Second-order bounds on the valence population of Br in BeBr⁻

BeBr⁻ has a bond of 2.18 Å, with z pointing from Be to Br. Ĥ is the Coulomb Hamiltonian of 10 electrons (30 more are frozen) in 8 orbitals: 8σ² 9σ² 4π⁴ 10σ² of Hartree–Fock (RHF) in aug-cc-pVDZ, and the 3 virtual combinations closest to the ANO-RCC-MB space. Its rounded integrals define a finite-basis problem, not the continuum one. Energies are in Eh, with totals counted from E(RHF) = −2587.065 Eh. The Fock levels are 8σ −0.806 (89% on Br), 9σ −0.304 (83% on Br), 4π −0.241 (96% on Br), 10σ −0.053 (95% on Be), 5π 0.305 (96% on Be) and 11σ 0.457 (78% on Be). Percentages are uncertified weights of orbitals on atoms and, below, of vectors in excitations i → a of the RHF determinant (only the largest are listed).

ψ is the lowest of 328 ¹A₁ states (in C₂v), and A is the valence population of Br, the number of electrons in its atomic orbitals. Operators are projected on these states. Atomic orbitals are the valence ANO-RCC-MB functions, projected on the active orbitals and Löwdin-orthogonalized. Enclose ⟨A⟩ in ψ with a width quadratic in the error of the trial states φ: configuration interaction truncated by excitation rank. A sharp floor under the second level may be used. Bounds are rounded outwards. Widths are taken from the printed bounds; other table entries, intermediate steps and diagnostics use unrounded values.

As exceptions, shares of the width and ratios quoted in the text come from the printed numbers. The bound s on the sine of φ's angle to ψ is rounded up.

The one-electron matrix of A has the rounded eigenvalues 0 (×4), 1 (×4). Filling the unrounded ones from either end with 5 pairs gives A₋ = 2 ≤ A ≤ A₊ = 8. The second ¹A₁ level (72% 10σ² → 5π²), rounded down, is β = 0.253. A verified Cholesky factorization of Ĥ − β plus a rank-one term proves that only ψ lies below it (this step needs the whole matrix, and is not timed below). Let E and a be the means in φ, r = (Ĥ − E)φ, σ = ‖r‖ and f = (A − a)φ. By Temple and Eckart, the sine of φ's angle to ψ is at most s = σ/√(σ² + (β − E)²).

For x ⊥ φ, subtracting [Ĥ, |x⟩⟨φ| − |φ⟩⟨x|] from A leaves ⟨A⟩ unchanged since ψ is an eigenstate (the hypervirial theorem). In φ, the mean becomes a′ = a − 2⟨r, x⟩ and the spread ρ = ‖f − Kx‖, where K is Ĥ − E projected off φ. Splitting ψ along and across φ then puts ⟨A⟩ between a′ ∓ 2sρ + s²(A∓ − a′ ∓ 2σ‖x‖), and solving Kx ≈ f removes the term linear in s.

CISDTQ has E = −0.0302 and σ = 0.004799, so s = 0.004799/√(0.004799² + 0.2832²) ≈ 0.0170. It has a = 7.36421, ‖f‖ = 0.6599 and ⟨r, f⟩ = −4.34×10⁻⁵. On f, K has mean 0.64180 and root mean square 0.69969, so the best multiple is x = (0.64180/0.69969²) f = 1.31 f, with ρ = 0.6599×√(1 − (0.64180/0.69969)²) ≈ 0.263. With x minimizing ρ among m vectors f, Kf, …:
m | ms | ρ | ‖x‖ | a′ | 2sρ | lower | upper
0 | – | 0.660 | 0 | 7.36421 | 0.0224 | 7.340 | 7.387
1 | 2 | 0.263 | 0.865 | 7.36432 | 0.00891 | 7.353 | 7.374
2 | 5 | 0.129 | 1.15 | 7.36420 | 0.00436 | 7.358 | 7.369
4 | 9 | 0.0523 | 1.27 | 7.36431 | 0.00177 | 7.3609 | 7.3663
8 | 13 | 0.00938 | 1.31 | 7.36428 | 0.000318 | 7.3624 | 7.3648
16 | 18 | 0.000281 | 1.32 | 7.36428 | 9.53×10⁻⁶ | 7.3627 | 7.3645

At m = 16 the bounds are 7.36428 − 9.53×10⁻⁶ − 0.000287×(5.364 + 0.013) and 7.36428 + 9.53×10⁻⁶ + 0.000287×(0.636 + 0.013). The two terms in ρ are then 1.1% of the width, against 95% at m = 0. The last x is 52% 4π → 5π, 23% 9σ → 11σ and 8.3% 8σ → 11σ, and its largest contributions to a′ − a are 5.4×10⁻⁵ (9σ² 4π 10σ² → 5π³ 11σ²), 1.3×10⁻⁵ (9σ 4π² 10σ² → 5π⁴ 11σ) and 1.2×10⁻⁵ (8σ 9σ 4π 10σ² → 5π³ 11σ²).

Diagonalization gives 7.364272, from which these errors are counted. Each row uses the first m within 15% of its best width, and the last column divides its width by 0.0304, the distance from RHF's 7.3947 to the uncertified true 7.3643 (A₋ or A₊ marks a bound no better than that):
φ | dimension | σ | s | error of a | of the last a′ | width at m = 0 | m used | lower | upper | relative width
RHF | 1 | 0.136 | 0.473 | 0.030 | 0.00091 | 2.5 | 4 | 6.0 | 7.7 | 56
CISD | 44 | 0.0372 | 0.131 | 0.0010 | 0.00074 | 0.47 | 8 | 7.26 | 7.39 | 4.3
CISDT | 127 | 0.0259 | 0.0913 | 0.0019 | 0.00031 | 0.30 | 8 | 7.317 | 7.373 | 1.8
CISDTQ | 251 | 0.00480 | 0.0170 | −6.4×10⁻⁵ | 9.5×10⁻⁶ | 0.047 | 16 | 7.3627 | 7.3645 | 0.059
CISDTQ5 | 309 | 0.000439 | 0.00155 | 1.7×10⁻⁶ | 4.5×10⁻⁸ | 0.0042 | 16 | 7.364258 | 7.364275 | 0.00056

From CISD to CISDTQ5, s falls 85-fold, the plain width 110-fold and the corrected one 7600-fold. The RHF value, 7.3946817, is first excluded by CISD, and CISDTQ5 proves that correlation in this space lowers ⟨A⟩ by 0.030406 to 0.030424. The net charge on Br, 7 − ⟨A⟩, lies in [−0.364275, −0.364258]. Of the uncertified shift, −0.0304, changes of occupation (chiefly 9σ −0.015, 4π −0.008, 10σ −0.102, 5π +0.112 and 11σ +0.015) supply −0.0193. The other −0.0111 is off-diagonal, A_pq times the density matrix, with its largest terms from 4π–5π (4×0.193×(−0.0245) ≈ −0.019), 9σ–10σ (2×0.203×0.0248 ≈ 0.010) and 9σ–11σ (2×0.285×(−0.0168) ≈ −0.0096).

Changing Be–Br from 2.18 Å, with new orbitals, CISDTQ5 gives:
Be–Br | RHF | range | s | m | ρ | a′ | lower | upper
1.90 Å | 7.213 | [2, 8] | 0.0030 | 16 | 0.00012 | 7.179269 | 7.179223 | 7.179278
2.60 Å | 7.626 | [2, 8] | 0.00061 | 32 | 1.8×10⁻⁷ | 7.6037882 | 7.6037861 | 7.6037884
2.90 Å | 7.752 | [2, 8] | 0.00058 | 32 | 2.1×10⁻⁷ | 7.7400608 | 7.7400589 | 7.7400610
3.50 Å | 7.903 | [2, 8] | 0.00015 | 32 | 2.3×10⁻⁷ | 7.9048192 | 7.9048190 | 7.9048192

So ⟨A⟩ rises at each step from 1.90 Å to 3.50 Å.